Ground-state bootstrap of a loop of four Josephson junctions

Superconducting islands 1, 2 and 3 and the ground, 0, are joined by the junctions 1–0, 1–3, 2–0 and 2–3. A junction of the default area, 1, has capacitance C and Josephson energy 6, in units of e²/2C. A further capacitance 0.5C joins each of 1–2 and 2–3. H = 4nᵀc⁻¹n + V, where c is the capacitance matrix in units of C, nⱼ = −i ∂/∂φⱼ counts Cooper pairs, with no cut-off, and
  V = −6 cos φ₁ − 6 cos φ₂ − 6 cos(φ₁ − φ₃) − 6 cos(φ₂ − φ₃).
Bound the ground energy E₀ on both sides.

Bounds, including derived ones, are rounded outwards (lower ones down, upper ones up). Gaps and growth factors come from the printed numbers.

Here c = [2.5, −0.5, −1; −0.5, 3, −1.5; −1, −1.5, 2.5], so the charging energy is 2.625n₁² + 2.75n₁n₂ + 3.75n₁n₃ + 2.625n₂² + 4.25n₂n₃ + 3.625n₃². The ground state is invariant under (φ₁, φ₂, φ₃) → (−φ₁, −φ₂, −φ₃). For an angle θ, write i[H, θ] = 2κm with [θ, m] = i, and V′ = i[m, V]. The stationarity of m sin tθ is the recursion 2κt⟨m cos tθ m⟩ = ⟨V′ sin tθ⟩ − ½κt³⟨cos tθ⟩. For instance, at t = 1:
  θ = φ₁: κ = 2.625, m = (21n₁ + 11n₂ + 15n₃)/21, V′ = (42 sin φ₁ + 22 sin φ₂ + 12 sin(φ₁ − φ₃) − 8 sin(φ₂ − φ₃))/7
    ⟨m cos θ m⟩ = (336 − 147⟨cos φ₁⟩ + 96⟨cos φ₃⟩ − 336⟨cos 2φ₁⟩ − 176⟨cos(φ₁ + φ₂)⟩ + 176⟨cos(φ₁ − φ₂)⟩ − 96⟨cos(2φ₁ − φ₃)⟩ + 64⟨cos(φ₁ + φ₂ − φ₃)⟩ − 64⟨cos(φ₁ − φ₂ + φ₃)⟩)/588
  θ = φ₁ − φ₃: κ = 2.5, m = 0.3n₁ − 0.3n₂ − 0.7n₃, V′ = 1.8 sin φ₁ − 1.8 sin φ₂ + 6 sin(φ₁ − φ₃) + 2.4 sin(φ₂ − φ₃)
    ⟨m cos θ m⟩ = 0.6 + 0.18⟨cos φ₃⟩ − 0.25⟨cos(φ₁ − φ₃)⟩ + 0.24⟨cos(φ₁ − φ₂)⟩ − 0.18⟨cos(2φ₁ − φ₃)⟩ + 0.18⟨cos(φ₁ + φ₂ − φ₃)⟩ − 0.18⟨cos(φ₁ − φ₂ − φ₃)⟩ − 0.6⟨cos(2φ₁ − 2φ₃)⟩ − 0.24⟨cos(φ₁ + φ₂ − 2φ₃)⟩

For a real periodic F, H is the local energy ε = (H exp F)/exp F plus a positive form in the operators ∂ⱼ − ∂ⱼF. Take
  F = 0.8 cos φ₁ + 0.8 cos φ₂ + 0.9 cos(φ₁ − φ₃) + 0.9 cos(φ₂ − φ₃)
  ∂₁F = −0.8 sin φ₁ − 0.9 sin(φ₁ − φ₃)
  ∂₂F = −0.8 sin φ₂ − 0.9 sin(φ₂ − φ₃)
  ∂₃F = 0.9 sin(φ₁ − φ₃) + 0.9 sin(φ₂ − φ₃)
  ε = −3.5025 − 3.9 cos φ₁ − 3.9 cos φ₂ − 0.9 cos φ₃ + 0.84 cos 2φ₁ + 0.88 cos(φ₁ + φ₂) − 3.75 cos(φ₁ − φ₃) − 1.69 cos(φ₁ − φ₂) + 0.84 cos 2φ₂ − 4.2 cos(φ₂ − φ₃) + 0.54 cos(2φ₁ − φ₃) − 0.9 cos(φ₁ + φ₂ − φ₃) + 0.36 cos(φ₁ − φ₂ + φ₃) + 0.54 cos(φ₁ − φ₂ − φ₃) + 0.36 cos(2φ₂ − φ₃) + 1.0125 cos(2φ₁ − 2φ₃) + 0.81 cos(φ₁ + φ₂ − 2φ₃) + 0.81 cos(2φ₂ − 2φ₃)
A sum of squares proves ε ≥ −16.5, so E₀ ≥ −16.5. With more harmonics,
  F = 0.81 cos φ₁ + 0.81 cos φ₂ + 1.06 cos(φ₁ − φ₃) + 0.16 cos(φ₁ − φ₂) + 0.98 cos(φ₂ − φ₃) − 0.06 cos(2φ₁ − 2φ₃)
  ε = (−661946 − 645720 cos φ₁ − 645720 cos φ₂ − 166536 cos φ₃ + 137781 cos 2φ₁ + 144342 cos(φ₁ + φ₂) − 510208 cos(φ₁ − φ₃) − 246550 cos(φ₁ − φ₂) + 137781 cos 2φ₂ − 687104 cos(φ₂ − φ₃) + 103032 cos(2φ₁ − φ₃) + 25920 cos(2φ₁ − φ₂) − 166536 cos(φ₁ + φ₂ − φ₃) + 11664 cos(φ₁ − 2φ₃) + 63504 cos(φ₁ − φ₂ + φ₃) + 103032 cos(φ₁ − φ₂ − φ₃) + 25920 cos(φ₁ − 2φ₂) + 63504 cos(2φ₂ − φ₃) + 128720 cos(2φ₁ − 2φ₃) + 59520 cos(2φ₁ − φ₂ − φ₃) + 5120 cos(2φ₁ − 2φ₂) + 170816 cos(φ₁ + φ₂ − 2φ₃) + 25088 cos(φ₁ − 2φ₂ + φ₃) + 153664 cos(2φ₂ − 2φ₃) − 11664 cos(3φ₁ − 2φ₃) + 11664 cos(2φ₁ + φ₂ − 2φ₃) − 11664 cos(2φ₁ − φ₂ − 2φ₃) − 50880 cos(3φ₁ − 3φ₃) − 4608 cos(3φ₁ − φ₂ − 2φ₃) − 18816 cos(2φ₁ + φ₂ − 3φ₃) + 2880 cos(4φ₁ − 4φ₃))/160000
Now ε ≥ −15.78, so E₀ ≥ −15.78.

At level L, an operator O combines products of up to L of V's exponentials, and of up to L − 1 with one nⱼ. Every state has ⟨O†O⟩ ≥ 0, and the ground state is stationary and has ⟨O†[H, O]⟩ ≥ 0 too. The least and greatest ⟨H⟩ that they allow bound E₀, by exactly checked semidefinite duals. The gap is from the lower bound to the best trial energy, relative to the zero-point energy, E₀ − min V ≈ 8.84.

L | operators | lower, from ⟨O†O⟩ alone | lower | upper | gap | seconds
1 | 12 | −15.98 | −15.83 | none | 0.075 | 0.07
2 | 62 | −15.198 | −15.1722 | −10.89 | 0.0010 | 5

Trial states give E₀ ≤ −12.40 (a product state) and E₀ ≤ −15.1630 (all |nⱼ| ≤ 9). With constraints left out at level 2:

restriction | lower | distance from the best trial energy grows by
only multiples of one term's angle | −15.179 | ×1.7
⟨O†[H, O]⟩ ≥ 0 only at level 1, stationarity kept | −15.197 | ×3.7
no product of two exponentials | −15.229 | ×7.2
no new operator uses φ₁ − φ₃ | −15.191 | ×3.0
no new operator uses φ₂ | −15.191 | ×3.0

The constraints bound other means too. The last two columns are uncertified.

mean of | certified at level 2, with ⟨H⟩ ≤ the trial energy | an optimum of ⟨O†O⟩ ≥ 0 at level 1 | product state
cos φ₁ | [0.7965, 0.7995] | 0.80 | 0.82
cos(φ₁ − φ₃) | [0.8002, 0.8032] | 0.81 | 0.65
cos φ₂ | [0.7965, 0.7995] | 0.80 | 0.82
cos(φ₂ − φ₃) | [0.8210, 0.8236] | 0.81 | 0.65
n₁² | [0.852, 0.867] | 0.72 | 0.65
n₁n₂ | [−0.090, −0.078] | −0.068 | 0 within 10⁻⁴
n₃² | [0.862, 0.874] | 0.67 | 0.51

O = 0.4 sin φ₁ − 0.4 sin φ₂ + 0.3 sin(φ₁ − φ₃) − sin(φ₂ − φ₃) has zero mean, ⟨O[H, O]⟩ ≤ 2.29 and ⟨O²⟩ ≥ 0.447, so E₁ − E₀ ≤ 5.124 (diagonalization gives 4.768). With a flux phase of π on junction 2–3 instead, level 2 and a trial state put E₀ in [−9.965, −9.921], higher by at least 5.19. The harmonic approximation min V + ½Σω, with min V ≈ −24 and ω ≈ 5.32, 6.38, 6.93, gives −14.685, which is provably too high.